Building the Kantorovich potential of five electrons on 10 sites of a body-centred cubic lattice

A finite lattice model has five electrons, at most one per site. With coordinates in units of 1/√3, the sites are A (1,3,0), B (0,2,1), C (2,2,1), D (2,4,1), E (1,1,2), F (1,3,2), G (3,3,2), H (0,0,3), J (2,4,3), K (3,3,4). The softened Coulomb pair energy 300/√(r² + 4) is rounded to w = 134, 130, 116, 108, 106, 93, 92, 87 at squared distances r² = 1, 4/3, 8/3, 11/3, 4, 19/3, 20/3, 8. The mean occupations are ρ = A 0.4, B 0.4, C 0.5, D 0.7, E 0.3, F 0.2, G 0.8, H 0.8, J 0.4, K 0.5. A plan is a mixture of configurations (lists of occupied sites) with these means, and V is the least mean repulsion of any plan. No quantum state with these occupations has less.

The pair energies are
    B   C   D   E   F   G   H   J   K
A 134 134 134 116 130 116  93 108  92
B     130 116 134 134 108 116 106  93
C         130 134 134 134 106 116 108
D             108 134 134  87 130 108
E                 130 116 134 108 106
F                     130 108 134 116
G                          93 134 130
H                              92  93
J                                 134

Given any potential u on the sites, call a configuration's repulsion minus its sum of u its net energy. If c is the lowest of the 252 net energies, averaging gives V ≥ c + Σ u_i ρ_i. Start from the potential of ρ less the one unit of charge nearest the site (its own first), rounded: u = A 451, B 455, C 489, D 467, E 471, F 500, G 477, H 390, J 461, K 424. The lowest is CDFHK, with c = 1124 − 489 − 467 − 500 − 390 − 424 = −1146, so V ≥ −1146 + 2265.1 = 1119.1.

If every lowest configuration has at most k electrons in a set S, but ρ(S) > k, raising u on S by δ gains δ(ρ(S) − k), until a fuller configuration ties. Each step scans many sets for an S with a large gain. It lists the configurations that are lowest, then one that ties with them soonest and its present net energy.
1. S = ABDGH has ρ = 3.1 but gets 2 from CDFHK. ACGHJ has 3 there, at 1126 − 451 − 489 − 477 − 390 − 461 = −1142, so δ = 4. Now u = (455, 459, 489, 471, 471, 500, 481, 394, 461, 424), c = −1154, V ≥ 1123.5.
2. S = DGH has ρ = 2.3 but gets 2 from ACGHJ, CDFHK. BDGHK has 3 there, at 1078 − 459 − 471 − 481 − 394 − 424 = −1151, so δ = 3. Now u = (455, 459, 489, 474, 471, 500, 484, 397, 461, 424), c = −1160, V ≥ 1124.4.
3. S = CDEGH has ρ = 3.1 but gets 3 from ACGHJ, BDGHK, CDFHK. CDFGH has 4 there, at 1190 − 489 − 474 − 500 − 484 − 397 = −1154, so δ = 6. Now u = (455, 459, 495, 480, 477, 500, 490, 403, 461, 424), c = −1178, V ≥ 1125.
4. S = AD has ρ = 1.1 but gets 1 from ACGHJ, BDGHK, CDFGH, CDFHK. ADEGH has 2 there, at 1131 − 455 − 480 − 477 − 490 − 403 = −1174, so δ = 4. Now u = (459, 459, 495, 484, 477, 500, 490, 403, 461, 424), c = −1182, V ≥ 1125.4.
5. S = BEFJ has ρ = 1.3 but gets 1 from ACGHJ, ADEGH, BDGHK, CDFGH, CDFHK. BDEGK has 2 there, at 1153 − 459 − 484 − 477 − 490 − 424 = −1181, so δ = 1. Now u = (459, 460, 495, 484, 478, 501, 490, 403, 462, 424), c = −1183, V ≥ 1125.7.

The lowest configurations can now be mixed into ρ, and such a plan attains the bound:
probability | configuration | repulsion | sum of u
0.3 | ACGHJ | 134 + 116 + 93 + 108 + 134 + 106 + 116 + 93 + 134 + 92 = 1126 | 2309
0.2 | BDEGK | 116 + 134 + 108 + 93 + 108 + 134 + 108 + 116 + 106 + 130 = 1153 | 2336
0.2 | CDFHK | 130 + 134 + 106 + 108 + 134 + 87 + 108 + 108 + 116 + 93 = 1124 | 2307
0.1 | ADEGH | 134 + 116 + 116 + 93 + 108 + 134 + 87 + 116 + 134 + 93 = 1131 | 2314
0.1 | BDGHJ | 116 + 108 + 116 + 106 + 134 + 87 + 130 + 93 + 134 + 92 = 1116 | 2299
0.1 | BDGHK | 116 + 108 + 116 + 93 + 134 + 87 + 108 + 93 + 130 + 93 = 1078 | 2261
Hence V = 0.3·1126 + 0.2·1153 + 0.2·1124 + 0.1·1131 + 0.1·1116 + 0.1·1078 = 1125.7, which is 148.96 below the mean field, Σ_{i<j} w_ij ρ_i ρ_j = 1274.66. Relative to that 148.96, the gap was 4.4% initially, 1.5% after step 1, 0.47% after step 3 and 0.20% after step 4.